Lower bounds from spin-reflection positivity for an acyclic C₁₂H₁₄ hydrocarbon in the Pariser–Parr–Pople model

The molecule is C₁₂H₁₄, with the SMILES C=CC=CC(=CC=C)C(=C)C=C. Its 12 carbons, numbered in that order, have one π orbital each, and the 11 bonds are 1–2–…–8, 9–10, 11–12, 5–9 and 9–11. The Hamiltonian is H = −t Σ hᵢⱼ + U Σ nᵢ↑nᵢ↓ + Σ Vᵢⱼ(nᵢ − 1)(nⱼ − 1), where hᵢⱼ = Σσ (c†ᵢσ cⱼσ + h.c.) hops along a bond. Here t = 2.4 eV and U = 11.13 eV. The geometry is idealized as flat, with bonds of 1.4 Å and 120° angles; 1–2–3–4, 2–3–4–5, 3–4–5–6, 9–5–6–7, 4–5–9–11, 5–6–7–8 and 5–9–11–12 are trans. The last sum has each pair of atoms once. At r Å apart, Vᵢⱼ is the Mataga–Nishimoto form U/(1 + Ur/14.4) rounded to 0.01 eV, which at the shortest distances gives 5.35 eV at 1.40 Å, 3.87 eV at 2.425 Å and 3.52 eV at 2.80 Å.

E(M) is the lowest energy of this finite lattice model with 12 π electrons and Sᶻ = M, that is, with total spin at least M. We certify these energies and the spin gap.

Bounds are rounded outwards (lower ones down, upper ones up), unless marked ≈. Differences and percentages come from the printed numbers, and errors marked < are rounded up.

Atoms 1, 3, 5, 7, 10 and 11 form one sublattice, against six in the other, and we start from half the difference, M = 0. Exchange particles and holes for the down spins, with a sign on one sublattice. A state becomes a 924×924 matrix W, indexed by the occupations a of six up electrons and b of six down holes. H acts as L(W) = TW + WT + D∘W, where T is the spinless hopping, ∘ multiplies entries, and D(a, b) = ½Σᵢⱼ Vᵢⱼ(aᵢ − bᵢ)(aⱼ − bⱼ) with Vᵢᵢ = 11.13 eV. Moving one electron from atom 1 to 2 costs D = 11.13 − 5.35 = 5.78 eV. The matrix V has no eigenvalue below 4.56 eV, so the cross term −a·Vb is minus a Gram matrix.

Replacing a Hermitian W by |W| can't raise that term and changes no other, so some lowest state has W₀ ⪰ 0 (Lieb). If W ≻ 0 and L(W) ⪰ eW, then E(0) tr(W₀W) = tr(W₀L(W)) ≥ e tr(W₀W). This matrix form of Barta's bound needs only 924×924 factorizations for 853,776 amplitudes. The Hückel levels are ±5.208, ±3.883, ±3.555, ±2.400, ±1.483 and ±0.747 eV. W = 1 has L(W) = 2T, so the lowest six give e ≈ 2×(−17.276) = −34.552 eV. The best determinant found gives −17.85714 eV and a converged Lanczos vector −20.53138 eV. Errors below are measured from the latter, as shares of the correlation energy between the two, 2.67424 eV.

The matrix exp(−βT) is a projected spin-density-wave state, and multiplying its entries by exp(−gD), a Jastrow factor, keeps it positive (β and g are in 1/eV). With tr W² = 1 and δ = 10⁻⁷ added to the diagonal, the largest e and the Rayleigh quotient bracket E(0) (a dash is below −100):

β | g = 0 | g = 0.02 | g = 0.05 | g = 0.07 | g = 0.1
0.15 | [−24.9, −14.4] | [−25.6, −13.6] | [−26.6, −12.2] | [−27.2, −11.2] | [−28.1, −9.8]
0.3 | [−67, −18.3] | [−27.6, −18.2] | [−22.8, −17.6] | [−23.5, −16.9] | [−24.6, −15.6]
0.4 | [–, −18.5] | [−60, −19.0] | [−22.1, −19.0] | [−22.2, −18.7] | [−23.4, −17.7]
0.7 | [–, −17.6] | [–, −18.8] | [−44, −19.85] | [−27.2, −20.11] | [−23.0, −19.87]
1.5 | [–, −16.4] | [–, −17.8] | [−77, −19.3] | [−56, −19.90] | [−41, −20.10]
3 | [–, −16.0] | [–, −17.5] | [–, −19.1] | [−78, −19.70] | [−69, −19.97]

The best lower bound here, at β = 0.4 and g = 0.05, errs by 59%, and the best upper bound, at β = 0.7 and g = 0.07, by 16%. Lanczos vectors grown from W = 1 needn't be positive, so δ is tuned for their lower bounds.

steps | least eigenvalue of W | δ | E(0) ≥ | error | E(0) ≤ | error
4 | −0.03 | 0.1 | −27.03 | 243% | −16.405 | 154%
8 | −0.01 | 0.1 | −23.56 | 113% | −19.859 | 25%
12 | −0.009 | 0.1 | −26.98 | 241% | −20.470 | 2.3%
16 | −0.001 | 0.01 | −26.68 | 230% | −20.5280 | 0.13%
24 | −3×10⁻⁵ | 10⁻⁴ | −21.49 | 36% | −20.53136 | 0.00075%
32 | −4×10⁻⁶ | 3×10⁻⁵ | −20.75 | 8.2% | −20.53138 | <0.0004%

After 92 Lanczos steps, W's eigenvalues begin 0.779, 0.335, 0.244, 0.215 and 0.178, and 14 of the 924 are below 10⁻⁷. With δ = 10⁻⁹ it proves −20.53139 ≤ E(0) ≤ −20.53138 eV, in 12 s. Other sectors go the same way.

M | size of W | free electrons | E(M) ≥ | E(M) ≤ | E(M) − E(M − 1)
0 | 924 | −34.552 | −20.5314 | −20.5313 | –
1 | 792 | −33.058 | −19.6013 | −19.6012 | [0.9300, 0.9302]
2 | 495 | −30.092 | −17.8285 | −17.8284 | [1.7727, 1.7729]
3 | 220 | −25.292 | −14.8837 | −14.8836 | [2.9447, 2.9449]
4 | 66 | −18.182 | −10.6939 | −10.6938 | [4.1897, 4.1899]
5 | 12 | −10.416 | −6.1632 | −6.1631 | [4.5306, 4.5308]
6 | 1 | 0.000 | 0.0000 | 0.0000 | [6.1631, 6.1632]

So the ground state is a singlet, and the lowest state of higher spin is 0.9300 to 0.9302 eV above it, against 1.494 eV for free electrons.